Positive kernels for the spin-½ chain with Ising couplings (1/r)(3/4)^(r − 1), short-range XX bonds and short-range Ising bonds

Each site n ∈ ℤ has a spin Sₙ of length ½ (ħ = 1), and

H = Σₙ Σᵣ J(r) SᶻₙSᶻₙ₊ᵣ + Σₙ [SˣₙSˣₙ₊₁ + SʸₙSʸₙ₊₁ − 1.5 SᶻₙSᶻₙ₊₁],

with J(r) = (1/r)(3/4)^(r − 1) for every r ≥ 1. Bound the ground-state energy per site, e, with no cut-off on the range.

Bounds are rounded outwards (lower ones down, upper ones up), and each term of a lower bound, such as the self-energy, is rounded down. Gaps and percentages come from the printed numbers.

For a block of ℓ adjacent spins with total spin T, let Q(ℓ) = (Tᶻ)² ≥ 0. Summed over positions, it holds each pair at distance r < ℓ with weight 2(ℓ − r), and each (Sᶻₙ)² with weight ℓ. Since J = 1, 3/8, 3/16, 27/256, 81/1280, 81/2048, … is convex, the numbers a(ℓ) = [J(ℓ − 1) − 2J(ℓ) + J(ℓ + 1)]/2 are positive: a(4) = 51/2560, a(5) ≈ 0.00923, a(6) ≈ 0.00480, a(7) ≈ 0.00269, …. Per site, the sum of a(ℓ)Q(ℓ) over ℓ ≥ 4 is ½G(0) (Sᶻₙ)² + Σᵣ G(r) SᶻₙSᶻₙ₊ᵣ, where G equals J for r ≥ 3 and continues inwards along a straight line, G(2) = 69/256, G(1) = 45/128 and G(0) = 111/256. G is called a positive kernel because this operator is nonnegative. Odd blocks have half-integer spin and Q ≥ 1/4, so it is even at least (1/4)[a(5) + a(7) + …] ≥ 0.0034.

Taking that operator out of H leaves J − G = 83/128 at r = 1 and 27/256 at r = 2, the short-range terms, and the self-energy −(111/512) (Sᶻₙ)² = −111/2048. Apart from that constant, this is the sum of the translates of

K = −(109/256) (Sᶻ₁Sᶻ₂ + Sᶻ₂Sᶻ₃) + (27/256) Sᶻ₁Sᶻ₃ + (1/2) (Sˣ₁Sˣ₂ + Sʸ₁Sʸ₂ + Sˣ₂Sˣ₃ + Sʸ₂Sʸ₃),

and so at least K's lowest level per site. The sectors of K begin at −0.27123 for total Sᶻ = ±½ (3 states) and −191/1024 ≈ −0.187 for ±3/2 (1). So e ≥ −0.2713 − 0.0542 + 0.0034 = −0.3221.

A matrix-product state of bond dimension 24, with blocks of over 49 spins bounded piecewise by Cauchy–Schwarz, gives e ≤ −0.2892. It has ⟨Q(4)⟩ = 0.46, ⟨Q(5)⟩ = 0.48, ⟨Q(6)⟩ = 0.49, ⟨Q(7)⟩ = 0.50 and ⟨Q(12)⟩ = 0.55. Its Σ a(ℓ)[⟨Q(ℓ)⟩ − min Q(ℓ)] over 4 ≤ ℓ ≤ 49 is 0.016, which is 49% of the gap from −0.2892 down to −0.3221.

Using only blocks with ℓ ≥ 6 gives G(0), …, G(4) ≈ 0.1819, 0.1582, 0.1345, 0.1107, 0.0870, so J − G ≈ 0.8418, 0.2405, 0.0768, 0.0185. Sharing each remaining term unevenly among its copies on five spins gives

K = −0.434 Sᶻ₁Sᶻ₂ + 0.1049 Sᶻ₂Sᶻ₃ + 0.1049 Sᶻ₃Sᶻ₄ − 0.434 Sᶻ₄Sᶻ₅ + 0.032 Sᶻ₁Sᶻ₃ + 0.1765 Sᶻ₂Sᶻ₄ + 0.032 Sᶻ₃Sᶻ₅ + 0.0384 Sᶻ₁Sᶻ₄ + 0.0384 Sᶻ₂Sᶻ₅ + 0.0185 Sᶻ₁Sᶻ₅ + 0.5 (Sˣ₁Sˣ₂ + Sʸ₁Sʸ₂) + 0.5 (Sˣ₄Sˣ₅ + Sʸ₄Sʸ₅).

The sectors of K begin at −0.28513 for total Sᶻ = ±½, −0.222 for ±3/2 and −0.0806 for ±5/2. So e ≥ −0.2852 − 0.0228 (self-energy) + 0.0010 (odd blocks) − 0.0001 (rounding of the couplings) = −0.3071.

Below, couplings that fit in a cluster are bounded by minimizing over density matrices with equal left and right marginals. The longer ones are each set to their least value, −0.25 J(r), or absorbed in a kernel that equals J at those distances. It is the straight line, or an optimized one that may hold any squares of weighted sums of 25 adjacent spins and reweight the odd blocks. A gap is the distance to −0.2892 as a fraction of |e| ≈ 0.2892.

spins | ΣJ beyond the cluster | bond by bond | gap | straight line | gap | optimized | gap | its time
3 | 0.47 | −0.443 | 53% | −0.3221 | 11% | −0.321 | 11% | 0.1 s
4 | 0.29 | −0.411 | 42% | −0.3221 | 11% | −0.321 | 11% | 0.2 s
5 | 0.18 | −0.354 | 22% | −0.307 | 6.2% | −0.306 | 5.8% | 0.2 s
6 | 0.12 | −0.342 | 18% | −0.307 | 6.2% | −0.306 | 5.8% | 0.3 s
7 | 0.078 | −0.319 | 10% | −0.2985 | 3.2% | −0.2980 | 3.0% | 0.5 s
8 | 0.052 | −0.314 | 8.6% | −0.2984 | 3.2% | −0.2979 | 3.0% | 3 s

Altogether −0.2979 ≤ e ≤ −0.2892. The lower bound comes from the table's optimized entry for eight spins, by a separate certificate that is not printed. On eight spins the optimized kernel leaves a gap of 0.0087, 2.9 times smaller than the 0.0248 from bounding far bonds one by one. The kernels there, and the uncertified means of SᶻₙSᶻₙ₊ᵣ, are:

r | J | straight-line G | optimized G | mean with the optimized G | in the trial state
0 | – | 0.061 | 0.073 | – | –
1 | 1.0 | 0.056 | 0.069 | −0.060 | −0.056
2 | 0.38 | 0.050 | 0.065 | −0.042 | −0.041
3 | 0.19 | 0.044 | 0.058 | −0.018 | −0.017
4 | 0.11 | 0.039 | 0.050 | −0.009 | −0.004
5 | 0.063 | 0.033 | 0.041 | −0.018 | −0.0001
6 | 0.040 | 0.028 | 0.032 | −0.042 | 0.0002
7 | 0.025 | 0.022 | 0.024 | −0.060 | −0.0004